Weighted clusters for the spin-1 Heisenberg model on the bilayer square lattice, J = (1, 0.8)

Spins 1 sit on the infinite bilayer square lattice. Its 2D cell has two sites (A1, A2), and A1(1,0) is A1 shifted by (1,0) cells. Each cell's five bonds form two symmetry classes:
class 1, J₁ = 1: A1–A1(1,0), A1–A1(0,1), A2–A2(1,0), A2–A2(0,1) (in a layer, making separate nets)
class 2, J₂ = 0.8: A1–A2 (rungs, making dimers)
H = Σ J Sᵢ·Sⱼ counts each bond once, with ħ = 1. Bound the ground-state energy per site, e.

Bounds are rounded outwards (lower ones down, upper ones up), and a tiny safety margin can shift even round values. Gaps and percentages come from the printed numbers.

Let c₁, c₂ be the means of ⟨S·S⟩ over each class. Then e = 2c₁ + 0.4 c₂. Adding angular momenta shows 4c₁ ≥ −5 on a four-arm star (A1, A1(1,0), A1(−1,0), A1(0,1), A1(0,−1)) and 4c₁ + c₂ ≥ −6 on a five-arm star (A1, A2, A1(1,0), A1(−1,0), A1(0,1), A1(0,−1)). Multiplying by 0.1 and 0.4 and summing gives e ≥ −2.9000.

Any state bounds e from above. These repeat a unit along the given cell vectors, perhaps with commuting or disjoint gates on top, so that interval arithmetic can evaluate them on the infinite lattice.
optimized unit | repeated by | e ≤
four unentangled spins | (1,1) (1,−1) | −2.4 + 10⁻⁶
four spins with 10 commuting gates exp(−iθSᶻSᶻ), one a bond, in local axes | (1,1) (1,−1) | −2.6536
one 8-site cluster | (2,0) (0,2) | −2.5596
two 8-site clusters joined by four 3-site and two 2-site gates | (2,−2) (1,3) | −2.6274

For Anderson's cluster bound, spread one cell's total couplings, 4 for c₁ and 0.8 for c₂, over the matching terms in a cluster, to make an operator W. Averaged over its symmetry copies, ⟨W⟩ = 2e in the ground state, so e ≥ λ/2 for its lowest eigenvalue λ. The weights can be tuned, and other terms added with weights that cancel over equivalent places, since neither changes that average. These are six of 31 clusters tried with tuned weights, each the best trade-off of bound and simplicity in its size range, except V, picked as a weaker contrast:
I, a class-1 bond with one of its eight neighbours: A1, A1(1,0), A2
II, A1 with four of its five neighbours: A1, A1(−1,0), A1(0,1), A1(0,−1), A2
III, A1 with its five neighbours: A1, A2, A1(1,0), A1(−1,0), A1(0,1), A1(0,−1)
IV, a square with four of its twelve neighbours: A1, A2, A2(1,0), A1(1,0), A1(−1,0), A2(−1,0), A1(0,1), A1(0,−1)
V, a class-1 square with four of its twelve neighbours: A1, A1(1,0), A1(1,1), A1(0,1), A2, A2(1,0), A2(0,1), A2(1,1)
VI, a class-2 bond with its eight neighbours: A1, A2, A1(1,0), A1(−1,0), A1(0,1), A1(0,−1), A2(1,0), A2(−1,0), A2(0,1), A2(0,−1)

The table has certified lower bounds on e, with the number of free weights in brackets. The gap is from a row's best bound to the best trial state's energy, relative to that energy's magnitude, 2.6536.
cluster | sites | bonds by class | equal weights | tuned weights | added pair terms | added four-site terms | gap | seconds
I | 3 | 1+1 | −4.1123 | none free | none free | not run | 55% | <0.1
II | 5 | 3+1 | −3.0219 | −3.0219 (1) | −3.0219 (4) | −3.0219 (5) | 14% | 0.2
III | 6 | 4+1 | −2.8833 | none free | none free | none free | 8.7% | 0.1
IV | 8 | 6+3 | −3.0576 | −2.8828 (3) | −2.8821 (14) | −2.8821 (33) | 8.6% | 1
V | 8 | 8+4 | −3.2115 | none free | none free | none free | 21% | <0.1
VI | 10 | 8+5 | −2.9777 | −2.8821 (1) | −2.8821 (2) | not run | 8.6% | 3
On IV, tuned weights close 43% of the gap from −3.0576, added pair terms 0.17% and added four-site terms none. The 6 sites of III beat the 8 of V by 0.3282.

Number the sites of III from 1 to 6. Equal weights put 1 for c₁ on 1–3, 1–4, 1–5, 1–6; 0.8 for c₂ on 1–2. For total Sᶻ = 2, 3, 4, 5, 6, W's lowest levels are −5.7666, −5.7666, −5.7666, −0.9678, 4.8000, and no other sector goes below the least of them. Interval Cholesky factorization proves W ≥ −5.7666, so e ≥ −2.8833.

The best lower bound is the table's entry for IV with added pair terms, whose certificate isn't printed. So −2.8821 ≤ e ≤ −2.6536, which is 0.2536 to 0.4821 below the unentangled state's −2.4. Quantum Monte Carlo on 968 sites at temperature 1/20 gives an uncertified −2.7027 ± 0.0005, 79% of the way from the lower bound to the upper.
uncertified mean | optimum of cluster IV | best trial state | difference × coefficient in e
c₁ | −1.2091 | −1.1140 | 0.1902
c₂ | −1.1594 | −1.0641 | 0.0381
The last column adds up to 0.2283, which differs from cluster IV's gap of 0.2285 owing to rounding.

Retuning cluster IV, without added terms, at other values of J₂ gives these bounds, beside its uncertified means:
J₂ | e ≥ | c₁ | c₂
0.2 | −2.5762 | −1.25 | −0.86
0.4 | −2.6687 | −1.24 | −0.99
0.6 | −2.7719 | −1.22 | −1.07
1 | −3.0001 | −1.20 | −1.20
1.2 | −3.1223 | −1.19 | −1.24
1.6 | −3.3788 | −1.16 | −1.32
Used as a trial state at another J₂, the original ground state has energy e + (0.5 c₂)(J₂ − 0.8), which can't be below that row's bound. Since e ≤ −2.6536, J₂ = 1.6 gives c₂ ≥ (−3.3788 + 2.6536)/0.4 ≥ −1.813 and J₂ = 0.2 gives c₂ ≤ (−2.5762 + 2.6536)/(−0.3) ≤ −0.258.